Relaxation rate of a birth–death process with mate-limited reproduction

A count n = 0, 1, 2, … rises by one at rate b(n) = 8 + 0.5n²/(n + 4) (inflow + mate-limited reproduction) and falls by one at rate d(n) = 3n (decay). Bound the generator's gap Δ, with no cut-off on n.

Bounds are rounded outwards (lower ones down, upper ones up), and the constant B in Hardy's inequality is rounded up. Percentages come from the printed bounds.

For any observable f, the differences f(n+1) − f(n) decay under a tridiagonal matrix whose row n is −d(n), a(n) = b(n) + d(n+1), −b(n+1). Constants drop out, so its lowest level is Δ. A positive trial vector with successive ratios v(n) gives Chen's Barta-type bound Δ ≥ inf κ(n), κ = a(n) − d(n)/v(n−1) − b(n+1)v(n).
With v = 1, κ = (5n² + 45n + 116)/[2(n + 4)(n + 5)], and runs 2.9, 83/30, 113/42, 37/14, 47/18, 233/90, …. Its infimum is the limit n → ∞, so Δ ≥ 5/2.
With v = 51/50, κ = (83n³ + 4776n² + 37649n + 93092)/[1700(n + 4)(n + 5)], and runs 2.738, 226/85, 2.635, 2.639, 2.659, 2.687, …. Its least value is at n = 2, so Δ ≥ 2.63.

From π(n+1)/π(n) = b(n)/d(n+1), the equilibrium π runs 0.063, 0.17, 0.23, 0.21, 0.15, 0.091, 0.048, 0.022, 0.0095, 0.0037, …, with median 3. Hardy's inequality gives Δ ≥ 1/(4B), where B is the largest product of a tail's probability and the resistance Σ1/(πb) between it and the median. From the unrounded π, the largest on each side are 0.23229 × 1.2570 for n ≤ 1 and 0.17638 × 1.2785 for n ≥ 5. So Δ ≥ 1/(4 × 0.292) ≥ 0.856.

To force κ ≥ x, take p(n) = b(n+1)v(n) from the pivots p(n) = a(n) − x − b(n)d(n)/p(n−1):
n | b | d | a | p at x = 2.66, rounded down | at 2.67, up
0 | 8 | 0 | 11 | 8.34 | 8.33
1 | 8.1 | 3 | 14.1 | 8.526 | 8.513
2 | 25/3 | 6 | 52/3 | 8.808 | 8.79
3 | 121/14 | 9 | 289/14 | 9.151 | 9.124
4 | 9 | 12 | 24 | 9.538 | 9.494
5 | 169/18 | 15 | 493/18 | 9.963 | 9.885
6 | 9.8 | 18 | 30.8 | 10.43 | 10.29
7 | 225/22 | 21 | 753/22 | 10.97 | 10.69
8 | 32/3 | 24 | 113/3 | 11.67 | 11.05
9 | 289/26 | 27 | 1069/26 | 12.73 | 11.29
10 | 81/7 | 30 | 312/7 | 14.64 | 11.16
11 | 361/30 | 33 | 1441/30 | – | 9.781
12 | 12.5 | 36 | 51.5 | – | 2.823
13 | 441/34 | 39 | 1869/34 | – | −126.8
As p(10) ≥ (6/5)b(11), continue with v = 6/5. Then κ(11 + j) − 2.66 ≥ (20j³ + 767j² + 9277j + 34480)/[50(j + 15)(j + 16)] ≥ 0, so Δ ≥ 2.66. The pivot −126.8 shows that a finite block has a level at or below 2.67, so Δ ≤ 2.67.

The same two tests, with x optimized:
pivots kept | tail v | Δ ≥ | Δ ≤ | width over the best upper bound | seconds
3 | 51/50 | 2.639 | 5.48 | 107% | 0.1
5 | 51/50 | 2.652 | 3.66 | 38% | 0.1
8 | 51/50 | 2.6636 | 2.83 | 6.2% | 0.1
10 | 51/50 | 2.66646 | 2.703 | 1.4% | 0.1
13 | 51/50 | 2.66725 | 2.6696 | 0.088% | 0.1
15 | 51/50 | 2.66729 | 2.66759 | 0.011% | 0.1
18 | 51/50 | 2.66730 | 2.66732 | <0.001% | 0.1

So 2.66730 ≤ Δ ≤ 2.66732, a width of under 0.001% of the upper bound. Hardy reaches 32% of that bound, and v = 51/50 reaches 99%. The test function n has ⟨b⟩/Var n ≈ 8.69/3.26, about 1.00 times that bound (uncertified).